A moment bootstrap for the depleted Kondo model on the edge-centred cubic lattice at n = 3/4

Spin-½ electrons move on an infinite three-dimensional lattice with sites A, B, C and D in each cell. Each site i of kind B, C or D also has a localized spin ½, labelled i′. Each cell's bonds, with the far end's cell offset in brackets, are A–B, A–C, A–D, B–A(1,0,0), C–A(0,1,0), D–A(0,0,1). Coordination numbers are 6 for A, and 2 for B, C and D.

  H = −Σ_bonds t T_ij + Σ_sites J_K S_i·S_i′,

with T_ij = Σ_σ (c†_iσ c_jσ + h.c.), n_i = n_i↑ + n_i↓ and S_i the spin at i. Here t = 1; J_K = 0 on A; J_K = 1 on B, C and D. There are n = 3/4 electrons per site, or 3 per cell, and e is the ground-state energy per site. Which families of operators raise the lower bound on e most?

Bounds on e are rounded outwards (lower ones down, upper ones up). Gaps and percentages come from the rounded bounds.

For any operators O_a, the matrix ⟨O_a† O_b⟩ is positive semidefinite. The expectation values (moments) of a ground state averaged over the symmetries of H obey this. So the least energy of all symmetric moments that do, and that have the given density, is a lower bound, which a sum of squares certifies. Sites are named by position, so B100 is site B of cell (1,0,0). The equations of motion
  [c↑(A111), H] = −[c↑(B011) + c↑(C101) + c↑(D110) + c↑(B111) + c↑(C111) + c↑(D111)],
  [c↑(B000), H] = −[c↑(A000) + c↑(A100)] + 0.5(S(B000′)·σ c(B000))↑
suggest which O to try, with σ the Pauli matrices.

Positive density matrices on single bonds, kept throughout, give e ≥ −2.6171. At that optimum the amplitudes g = ⟨c†_i↑ c_j↑⟩ around the unprimed orbital of site A have Σg² = 6 × 0.4291² ≈ 1.105, above Pauli's limit ⟨n↑⟩(1 − ⟨n↑⟩) = 0.693 × 0.307 ≈ 0.213. Operators are taken from windows: those of radius 0 to 3, counted in bonds, around the site B000 hold 1, 3, 13 and 23 sites. Taking as O every c_i and c†_i in the largest window gives −1.5911. That optimum has Σg² = 6 × 0.198² ≈ 0.235. The orbital is empty, spin up, spin down or doubly occupied with probabilities 0.304, 0.275, 0.275 and 0.146, for which Cauchy–Schwarz allows 0.275(√0.304 + √0.146)² ≈ 0.240. Adding b_iσ = (2n_i,−σ − 1)c_iσ and S_i′ c_i gives −1.4580. With windows of radius 0, 1, 2 and 3 this bound is −2.6171, −2.1094, −1.4772 and −1.4580.

Upper bounds come from trial states. Uncorrelated sites, filled at random so as to minimize just the on-site terms, have energy −0.5625. A Fermi sea among frozen local spins (hardly any net spin) gives e ≤ −1.2589. Separate rods holding 3/4 of the bonds, in matrix-product states of bond dimension 120, give e ≤ −1.2562. A gap is the distance from a lower bound to −1.2589, relative to the energy −0.5625 + 1.2589 = 0.6964 gained over the uncorrelated sites.

Each round now tries every remaining family and keeps the best. One-site operators fill the window of radius 3, and the others that of radius 2, which has 12 bonds. Here a pair i, j is a bond; a triple i, j, k is any three connected sites; l is two bonds from i; ñ_i = n_i − 1. Adjoints and all spin components are included, and an index may be primed. The 3-site ρ is the density matrix of the sites A000 B000 C000, A000 B000 A100 and B000 A100 B100. A ground state also has ⟨[H, O]⟩ = 0, which is tried for number-conserving O of low degree whose equation needs no new moments. Trials above a size limit were skipped. Each entry is the rise of the rounded lower bound, in percent of the distance 0.1991 from −1.4580 to the upper bound, and 0 stands for anything under 0.05.
family | new moments at first | round 1 | round 2 | round 3 | round 4
{n_i, n_i², S_i S_i′, S_i, c†_i c_j} | 277 | 0 | 0.1 | 0.1 | 0.5
{c_i c_i, c_i c_j} | 58 | 0 | 0 | 0 | 0
ñ_i c_j | 132 | 0 | 0.2 | 0.1 | 0.1
S_i c_j | 301 | 6.9 | kept | kept | kept
c†_i c_j c_j | 132 | 0 | 0.2 | 0 | 0
S_i S_j | 88 | 0 | 0 | 0 | 0
S_i b_j | 301 | 0 | 0 | 0 | 0.1
ñ_i b_j | 132 | 0 | 0 | 0 | 0.1
ñ_i ñ_j c_k | 738 | 0 | 0 | 0 | not tried
c_i c_l | 77 | 0 | 0 | 0 | 0
S_i S_l | 1044 | 0 | 0.1 | 0.2 | not tried
3-site ρ | 622 | 1.6 | 0.3 | 0.6 | kept
⟨[H, O]⟩ = 0 | 0 | 0.4 | 1.0 | kept | kept
Once S_i c_j is in, the gain from ⟨[H, O]⟩ = 0 grows from 0.4% to 1.0%. Most of what 3-site ρ offered in round 1 is also supplied by S_i c_j.

In the ladder each row adds to those above it. The last columns are some uncertified means at one optimum. Sums and limits use their unrounded values.
added | moments | largest matrix | seconds for this solve alone | lower bound | gap | S_i·S_i′ on B, C and D | T_ij | Σg² | its Cauchy–Schwarz limit
bonds only | 24 | 5 | <0.1 | −2.6171 | 195% | −0.056 | 1.716 | 1.105 | 0.213
c_i | 43 | 23 | <0.1 | −1.5911 | 48% | −0.539 | 0.791 | 0.235 | 0.240
{b_i, S_i′ c_i} | 130 | 57 | <0.1 | −1.4580 | 29% | −0.383 | 0.780 | 0.228 | 0.248
S_i c_j | 431 | 93 | 0.7 | −1.4443 | 27% | −0.381 | 0.773 | 0.224 | 0.248
⟨[H, O]⟩ = 0 | 431 | 93 | 0.7 | −1.4423 | 26% | −0.367 | 0.778 | 0.227 | 0.249
3-site ρ | 998 | 93 | 3 | −1.4412 | 26% | −0.363 | 0.779 | 0.228 | 0.249
{n_i, n_i², S_i S_i′, S_i, c†_i c_j} | 1225 | 93 | 4 | −1.4403 | 26% | −0.359 | 0.780 | 0.228 | 0.249
A spin with six neighbours has Σ_j S_i·S_j ≥ −2. In the row 'bonds only', the unprimed orbital of site A holds a spin with probability 0.422, which allows −0.844, yet the sum is −1.654. The later rows respect this to 0.01 on that orbital.

From the bound −1.4403 after round 4, leaving out c_i costs 0.1426; {b_i, S_i′ c_i} costs 0.0965; S_i c_j costs 0.0036; ⟨[H, O]⟩ = 0 costs 0.0035; 3-site ρ costs 0.0019; {n_i, n_i², S_i S_i′, S_i, c†_i c_j} costs 0.0009.

The gap 0.1814 of the best bound splits among the terms of H by the difference of their uncertified means:
term | coefficient per site | mean in the bound | in the best trial state | part of the gap
S_i·S_i′ on B, C and D | 0.75 | −0.3593 | −0.0990 | 0.195
T_ij | −1.5 | 0.7805 | 0.7898 | −0.014

Result: −1.4403 ≤ e ≤ −1.2589, a gap of 26%.